Building a superpotential for a spiked oscillator in four dimensions, one function at a time

In the continuum in four dimensions, H = −∇² + V(r) (ħ = 1, mass ½), with V(r) = r² + 1/r³. Bound the lowest level E with ℓ = 0 and with ℓ = 2 by factorizing H. Errors are relative to the kinetic energy.

Bounds are rounded outwards (lower ones down, upper ones up). Errors come from the printed numbers, unless stated otherwise.

For ℓ = 0 and any φ(r), let A = d/dr − 3/(2r) + φ. On reduced radial functions H = A†A + L, where L = V + φ′ + 3φ/r − φ², so E ≥ inf L (Barta), as A†A ≥ 0. If the solution of Au = 0 has a finite norm and energy, it gives the upper bound ⟨L⟩. Maximizing inf L is a convex problem. Of 34 candidate terms, each step adds the one that does best and can be rounded and proved in interval arithmetic, with near ties going to the shorter formula. A few of the others, picked by rank, are compared with it, using unrounded and uncertified optima. The tables give each step's bounds, L at a few radii, and the time to round and prove the lower bound. Errors are measured from the middle of the node count's interval.

1. Alone, r leaves an error of 32%. Using r/√(25 + r²) instead would make it 1.1 times as large, and using r/(25 + r²) instead would make it 1.3 times as large. With φ = 0.9r, L = 1/r³ + 3.6 + 0.19r² ≥ 4.32, tightest at r ≈ 1.5. Here u = r^(3/2) exp(−0.45r²).
2. Adding 1/r^(3/2) removes 98% of the error. That gain would be 82% as large with e^(−2r), 57% with 1/(0.5 + r) and 12% with √r. With φ = 0.982r − 0.632/r^(3/2), L = 0.600576/r³ − 0.948/r^(5/2) + 1.241248/√r + 3.928 + 0.035676r² ≥ 4.853, tightest at r ≈ 1.8. Here u = r^(3/2) exp(−1.264/√r − 0.491r²).
3. Adding e^(−2r) removes 33% of the error. That gain would be 71% as large with r e^(−r²), 4.0% with √(1 + r) and under 1% with 1/√r. With φ = 0.988r − 0.669/r^(3/2) + 0.23e^(−2r), L = 0.552439/r³ − 1.0035/r^(5/2) + 1.321944/√r + 3.952 + 0.023856r² + 0.30774e^(−2r)/r^(3/2) + 0.69e^(−2r)/r − 0.46e^(−2r) − 0.45448r e^(−2r) − 0.0529e^(−4r) ≥ 4.857, tightest at r ≈ 0.99 and 2.0.
4. Adding e^(−r) removes 87% of the error. That gain would be 99% as large with 1/r. With φ = 0.9922r − 0.744/r^(3/2) + 0.419e^(−2r) + 0.0967e^(−r), φ′ = 0.9922 + 1.116/r^(5/2) − 0.838e^(−2r) − 0.0967e^(−r) and L ≥ 4.8641, tightest at r ≈ 1.2 and 2.1.

A validated node count gives 4.8652075 < E < 4.8652076, with a kinetic energy near 1.69.
step | lower | error | upper | error | L(0.5) | L(1) | L(1.5) | L(2) | L(3) | time
1 | 4.32 | 32% | 5.54 | 40% | 11.65 | 4.79 | 4.32 | 4.49 | 5.35 | 7 ms
2 | 4.853 | 0.72% | 4.86567 | 0.027% | 5.134 | 4.857 | 4.856 | 4.856 | 4.927 | 40 ms
3 | 4.857 | 0.49% | 4.86553 | 0.019% | 5.138 | 4.8570 | 4.8588 | 4.8571 | 4.8822 | 50 ms
4 | 4.8641 | 0.066% | 4.865224 | 0.00097% | 4.8683 | 4.8647 | 4.8644 | 4.8643 | 4.8718 | 0.1 s

Refitting without one term multiplies the final unrounded error by 1100 (r), 71 (1/r^(3/2)), 10 (e^(−2r)) and 7.8 (e^(−r)). At step 3 the dual optimum (uncertified), the lowest-energy distribution that these terms can't rule out, puts probabilities 0.5013 and 0.4987 at r ≈ 0.9749 and 2.055. Its ⟨r⟩ ≈ 1.51 and ⟨V⟩ ≈ 3.18 compare with the true 1.53 and 3.18.

For ℓ = 2, L = V + φ′ + 7φ/r − φ².

1. Alone, r leaves an error of 2.3%. Using r/√(25 + r²) instead would make it 2.5 times as large, and using r/(25 + r²) instead would make it 4.1 times as large. With φ = 0.98r, L = 1/r³ + 7.84 + 0.0396r² ≥ 8.122, tightest at r ≈ 2.1. Here u = r^(7/2) exp(−0.49r²).
2. Adding 1/r^(3/2) removes 95% of the error. That gain would be 92% as large with e^(−r). With φ = 0.9988r − 0.2/r^(3/2), L = 0.96/r³ − 1.1/r^(5/2) + 0.39952/√r + 7.9904 + 0.00239856r² ≥ 8.207, tightest at r ≈ 1.6. Here u = r^(7/2) exp(−0.4/√r − 0.4994r²).
3. Adding r/(0.25 + r²) removes 62% of the error. That gain would be 92% as large with 1/r. With φ = 0.9964r − 0.25/r^(3/2) + 0.045r/(0.25 + r²), L = 0.9375/r³ − 1.375/r^(5/2) + 0.4982/√r + 7.9712 + 0.00718704r² + 0.0225/(√r (0.25 + r²)) + 0.36/(0.25 + r²) − 0.089676r²/(0.25 + r²) − 0.092025r²/(0.25 + r²)² ≥ 8.2095, tightest at r ≈ 1.2 and 2.3.

A validated node count gives 8.21101971 < E < 8.21101972, with a kinetic energy near 3.85.
step | lower | error | upper | error | L(0.9) | L(1.5) | L(2) | L(2.5) | L(3) | time
1 | 8.122 | 2.3% | 8.2166 | 0.14% | 9.244 | 8.225 | 8.123 | 8.152 | 8.233 | 4 ms
2 | 8.207 | 0.10% | 8.211077 | 0.0015% | 8.2989 | 8.2073 | 8.2080 | 8.2082 | 8.2076 | 30 ms
3 | 8.2095 | 0.039% | 8.2110283 | 0.00022% | 8.2260 | 8.2105 | 8.2100 | 8.2098 | 8.2134 | 70 ms

At step 3 the dual optimum (uncertified), the lowest-energy distribution that these terms can't rule out, puts probabilities 0.28 and 0.72 at r ≈ 1.26 and 2.27. Its ⟨r⟩ ≈ 1.99 and ⟨V⟩ ≈ 4.36 compare with the true 1.98 and 4.36.

These factorizations alone put the excitation energy between 3.3442 and 3.3470.